Frustrating spins 3/2 on a strip of 4 edge-sharing triangles

All 6 sites have spin s = 3/2. H = Σ J Sᵢ·Sⱼ over 9 bonds:
J = 2 on 2–3, 4–5
J = 1 on 1–3, 2–4, 3–5, 4–6
J = x on 1–2, 3–4, 5–6
As x rises from 0, bound the first point x* at which the ground state's total spin changes.

Bounds are rounded outwards (lower ones down, upper ones up), and the intercepts and slopes of the states' lines are rounded up. Percentages come from the printed bounds.

Write H = A + xB. For x ≤ 0, Lieb–Mattis applies to the sublattices {1,2,5,6} and {3,4}, of spins 4×3/2 = 6 and 2×3/2 = 3, so S = 3. Let E be the lowest energy with S = 3, and F that of the other 9 sectors. Certified diagonalization (<0.1 s) gives, at x = 0:
S | multiplets | energy ≥ | slope ⟨B⟩ ≤
0 | 34 | −19.050 | 2.554
1 | 90 | −20.038 | 3.759
2 | 120 | −21.069 | 5.010
3 | 120 | −22.077 | 6.280
4 | 96 | −18.423 | 6.075
5 | 64 | −13.714 | 5.913
6 | 35 | −7.799 | 5.915
The 3 sectors left out have energy ≥ −0.573.

Split B into solvable pieces:
  S₁·S₂ ≥ −(3/2)×(3/2 + 1) = −3.75; likewise S₅·S₆
  S₃·S₄ ≥ −(3/2)×(3/2 + 1) = −3.75
So B ≥ −2×3.75 − 3.75 = −11.25. By Weyl, F ≥ −21.069 − 11.25x while E's state at x = 0 gives E ≤ −22.076 + 6.28x, so x* ≥ 1.007/17.53 ≥ 0.0574.

E and F are concave, so they lie above their chords and below their states' lines ⟨A⟩ + x⟨B⟩. The spin holds while one of E's lines is under F's chords, and has changed once one of F's lines is under E's chords. A coarse scan first finds the spin changed at x = 1, so start there.
x = 1: E ≥ −16.477 with line −18.925 + 2.449x, and F ≥ −18.086 (S = 0) with line −16.875 − 1.209x.
  −22.076 + 6.28x minus F's chord is −1.007 at 0 and 2.29 at 1, so x* ≥ 1×1.007/3.297 ≥ 0.30.
  −16.875 − 1.209x minus E's chord is 5.202 at 0 and −1.607 at 1, so x* ≤ 1×5.202/6.809 ≤ 0.77.
x = 0.5: E ≥ −19.014 with line −21.968 + 5.909x, and F ≥ −18.758 (S = 2) with line −20.855 + 4.197x.
  [0, 0.5] is safe: at worst, at 0.5, −19.013 < −18.758.
  −21.968 + 5.909x minus F's chord is −0.2555 at 0.5 and 2.027 at 1, so x* ≥ 0.5 + 0.5×0.2555/2.2825 ≥ 0.55.
  −16.875 − 1.209x minus E's chord is 1.5345 at 0.5 and −1.607 at 1, so x* ≤ 0.5 + 0.5×1.5345/3.1415 ≤ 0.75.
x = 0.7: E ≥ −17.864 with line −21.748 + 5.55x, and F ≥ −17.998 (S = 1) with line −19.284 + 1.839x.
  −21.748 + 5.55x minus F's chord is −0.215 at 0.5 and 0.135 at 0.7, so x* ≥ 0.5 + 0.2×0.215/0.35 ≥ 0.622.
  −20.855 + 4.197x minus E's chord is 0.2575 at 0.5 and −0.0531 at 0.7, so x* ≤ 0.5 + 0.2×0.2575/0.3106 ≤ 0.666.
x = 0.65: E ≥ −18.145 with line −21.827 + 5.668x, and F ≥ −18.151 (S = 2) with line −20.67 + 3.876x.
  −21.827 + 5.668x minus F's chord is −0.235 at 0.5 and 0.0082 at 0.65, so x* ≥ 0.5 + 0.15×0.235/0.2432 ≥ 0.6449.
  −20.67 + 3.876x minus E's chord is 0.282 at 0.5 and −0.0056 at 0.65, so x* ≤ 0.5 + 0.15×0.282/0.2876 ≤ 0.6471.
x = 0.646: E ≥ −18.1668 with line −21.8331 + 5.6756x, and F ≥ −18.1664 (S = 2) with line −20.6765 + 3.8858x.
  [0.5, 0.646] is safe: at worst, at 0.646, −18.1666 < −18.1664.
  −21.8331 + 5.6756x minus F's chord is −0.0002624 at 0.646 and 0.00704 at 0.65, so x* ≥ 0.646 + 0.004×0.0002624/0.0073024 ≥ 0.6461.
  −20.6765 + 3.8858x minus E's chord is 0.0005268 at 0.646 and −0.00573 at 0.65, so x* ≤ 0.646 + 0.004×0.0005268/0.0062568 ≤ 0.6464.

So 0.6461 ≤ x* ≤ 0.6464. The width is 0.046% of the lower end, and Weyl's bound reached 8.9% of that end. To first order in x, S = 2 would cross at (−21.069 + 22.077)/(6.28 − 5.01) ≈ 0.794. Classical spins start to cant near 0.610. Further diagonalization finds a ground state with S = 2 at x = 0.648; S = 0 at x = 1; S = 1 at x = 1.5 and 2; S = 0 at x = 3, 5 and 10.